A nuclear rotor with two frozen quasiparticles at spin 31: bounds from sums of squares

A rigid core with rotational constants a_k = 1, 4, 4 carries a fixed angular momentum j = (9/2, 0, 9/2). Its energy is Σ a_k (S_k − j_k)², less the constant 101.25. On the 63 states of S = 31, with [S_x, S_y] = iS_z,
H = S_x² + 4 S_y² + 4 S_z² − 9 S_x − 36 S_z.
Bound the lowest eigenvalue E.

Bounds are rounded outwards (lower ones down, upper ones up). Gaps and percentages come from the printed numbers, unless stated otherwise.

A coherent state along the unit vector n has ⟨S_x²⟩ = 945.5 n_x² + 15.5, so ⟨H⟩ = 945.5 n_x² + 3782 n_y² + 3782 n_z² − 279 n_x − 1116 n_z + 139.5. At n = (√0.96491871, 0, 0.1873), E ≤ 701.4189. At the unrounded minimum the curvatures of ⟨H⟩/S are 185.739 and 192.162, so harmonic fluctuations would lower its 701.41880 by (√192.162 − √185.739)²/4, to 701.40515 (uncertified). With m the projection on the unrounded best n, the states m = 30 and 29 lie 189 and 372 above m = 31, and |⟨31|H|29⟩| ≈ 2.29. Mixing m ≥ 29 gives E ≤ 701.40472 and m ≥ 27 gives E ≤ 701.40470.

Berezin–Lieb. H is an integral over coherent-state projectors, which resolve the identity, of a function found by S_x → 32 n_x and S_x² → 32·32.5 n_x² − 16. So E is at least that function's minimum on the sphere. The function is 1040 n_x² + 4160 n_y² + 4160 n_z² − 288 n_x − 1152 n_z − 144. Adding −893.672 (n² − 1) and completing squares, E ≥ −144 + 893.672 − 144²/146.328 − 576²/3266.328 ≥ 506.3883.

Real squares. Adding −0.8547 times the Casimir S_x² + S_y² + S_z² = 992 gives H − 847.8624 = 0.1453 S_x² + 3.1453 S_y² + 3.1453 S_z² − 9 S_x − 36 S_z. Completing each square, E ≥ 847.8624 − 4.5²/0.1453 − 18²/3.1453 ≥ 605.4847. Equality would need the sharp values S_x ≈ 31.0, S_y = 0 and S_z ≈ 5.72, against ΔS_y ΔS_z ≥ |⟨S_x⟩|/2 ≈ 15.5.

Complex squares are positive too, and bring in the commutators:
A = 0.096956 S_x + 0.018487 iS_y − 2.9524035, A†A = 0.009400465936 S_x² + 0.000341769169 S_y² − 0.572506467492 S_x − 0.001792425572 S_z + 8.71668642681225,
B = 3.096956 S_z − 3.095193 iS_y − 17.9907565, B†B = 9.580219707249 S_y² + 9.591136465936 S_z² − 9.585676532508 S_x − 111.433162574428 S_z + 323.66731944229225.
With −0.903044 times the Casimir,
H − 895.819648 = 0.096956 S_x² + 3.096956 S_y² + 3.096956 S_z² − 9 S_x − 36 S_z = A†A/0.096956 + B†B/3.096956 + r S_y² − 2.9524035²/0.096956 − 17.9907565²/3.096956,
where r = 3.096956 − 0.018487²/0.096956 − 3.095193²/3.096956 ≈ 3.9×10⁻⁹ > 0. So E ≥ 895.819648 − 2.9524035²/0.096956 − 17.9907565²/3.096956 ≥ 701.404684.

Diagonalization gives E ≤ 701.404700, which is about 0.0141 below the best coherent state's 701.41880. Gaps are shares of that 0.0141. The harmonic estimate is too high by 3.2%. The best sums of squares of polynomials of degree d in the spin give these bounds, beside the (uncertified) moments of their dual solutions. Each row has its own certificate, which isn't printed.
d | operators | E ≥ | gap | ⟨S_x²⟩ | ⟨S_y²⟩ | ⟨S_z²⟩ | ⟨S_x⟩ | ⟨S_z⟩ | time
1 | 4 | 701.404684 | 0.11% | 927.80 | 15.23 | 48.96 | 30.45 | 5.81 | 30 ms
2 | 9 | 701.404699 | 0.0071% | 927.80 | 15.23 | 48.96 | 30.45 | 5.81 | 80 ms
exact | – | 701.404699 | – | 927.80 | 15.23 | 48.96 | 30.45 | 5.81 | –

For other spins, with the linear terms multiplied by S/31, the energy, that scale and each method's gap are below. The row S = 31 uses the figures above, and the others unrounded ones.
S | E ≤ | scale | Berezin–Lieb | real squares | d = 1 | d = 2
31/2 | 205.9326 | 0.00764 | 1295790% | 627178% | 0.11% | ≤0.01%
31 | 701.4047 | 0.0141 | 1383095% | 680284% | 0.11% | 0.0071%
62 | 2560.8869 | 0.0271 | 1427040% | 707637% | 0.067% | ≤0.01%